Quantum free energy of two quartic oscillators with a biquadratic coupling at T = 1/3

With ħ and Boltzmann's constant 1, H = (p_x² + p_y²)/2 + V on the whole plane, and V = (1/2)x² + y² + (1/4)x⁴ + (1/4)y⁴ + x²y². Bound F = −T ln Z, where Z = tr e^(−H/T).

Bounds are rounded outwards (lower ones down, upper ones up), and the gaps between them come from the printed numbers, unless stated otherwise.

Take a Gaussian state centred at 0 with covariances [1/3, 0; 0, 4/15] in position and [13/17, 0; 0, 16/17] in momentum. By Wick, ⟨x⁴⟩ ≈ 0.3333, ⟨x²y²⟩ ≈ 0.0889, ⟨y⁴⟩ ≈ 0.2133, ⟨x²⟩ ≈ 0.3333 and ⟨y²⟩ ≈ 0.2667, so ⟨H⟩ ≈ 0.8529 + 0.0833 + 0.0889 + 0.0533 + 0.1667 + 0.2667 ≈ 1.5118. The covariances' product has eigenvalues (n + ½)² = 64/255, 13/51, and those Bose occupations give the entropy S = Σ[(n + 1)ln(n + 1) − n ln n] ≈ 0.0386. Any state has ⟨H⟩ − TS ≥ F (Gibbs–Bogoliubov), so F ≤ 1.4990.

Oscillator states |n,m⟩ of frequencies 8/5 and 9/5 have ⟨H⟩ ≈ 0.14648n² + 0.34722nm + 0.11574m² + 1.4326n + 1.7449m + 1.5019, whose lowest values are 1.502, 3.081, 3.363, 4.953, 5.289, 5.455. By Peierls's inequality their Boltzmann factors sum to at most Z, so all those with n, m ≤ 17 together give F ≤ 1.4978.

From below, V = (3/4)x² + (9/8)y² − 5/64 + P with P = (1/4)(x² − 1/2)² + (1/4)(y² − 1/4)² + (xy)² ≥ 0. Dropping P lowers every level, and leaves a harmonic well with floor −5/64 and ω² = 3/2, 9/4. The floor plus Σ T ln(2 sinh(ω/2T)), about −0.07813 + 0.60381 + 0.74628, gives F ≥ 1.2719.

Golden–Thompson, tr e^(A+B) ≤ tr e^A e^B, puts F above its classical value: Z ≤ (T/2π) ∫e^(−V/T). The first factor is 0.05305, and interval arithmetic puts the integral at most 1.1432, so F ≥ 0.9342.

Jensen's inequality for paths about their centroid (Feynman–Hibbs) smears V with variance 1/(12T) = 1/4 into (1/4)x⁴ + x²y² + (1/4)y⁴ + (9/8)x² + (13/8)y² + 17/32. The same formula then bounds Z from below, with an integral of at least 0.14318, so F ≤ 1.6268.

Another split, picked for its gap in a larger basis, is V = (3/2)x² + 2y² − 2 + P with P = (1/4)(x² − 2)² + (1/4)(y² − 2)² + (xy)². Now keep P, and let Π project on the harmonic well's states of few quanta. The levels of ΠHΠ bound F from above. Replacing P by the smaller PΠ(ΠPΠ)⁻¹ΠP (Bazley–Fox) bounds it from below, and changes only finitely many harmonic levels, so the rest sum exactly. Gaps are relative to the estimated mean energy above V's minimum, Δ ≈ 1.52.
quanta | states | F ≥ | F ≤ | gap/Δ | time
1 | 3 | 1.481 | 1.505 | 1.6% | <0.01 s
2 | 6 | 1.4880 | 1.4962 | 0.54% | <0.01 s
4 | 15 | 1.49053 | 1.49089 | 0.024% | <0.01 s
6 | 28 | 1.490642 | 1.490696 | 0.0036% | <0.01 s
8 | 45 | 1.4906545 | 1.4906605 | 0.00039% | <0.01 s
12 | 91 | 1.4906562 | 1.4906564 | 1.3×10⁻⁵% | 0.02 s
With 15 states the first levels lie in [1.4951, 1.4953], [3.03, 3.06], [3.32, 3.34], [4.77, 4.80], [5.11, 5.14], [5.35, 5.38]. With the first split, 45 states would leave an unrounded gap of 0.0029% of Δ.

These are the bounds on F over a range of temperatures, with each simple method's parameters chosen anew.
T | harmonic: F ≥ | classical: F ≥ | 91 states | Gaussian: F ≤ | Peierls: F ≤ | Hibbs: F ≤
2/3 | 1.096 | 1.034 | [1.386, 1.387] | 1.402 | 1.399 | 1.412
1/3 | 1.271 | 0.934 | [1.490, 1.491] | 1.499 | 1.498 | 1.627
1/6 | 1.286 | 0.681 | [1.495, 1.496] | 1.503 | 1.502 | 2.207
1/12 | 1.287 | 0.450 | [1.495, 1.496] | 1.503 | 1.502 | 4.571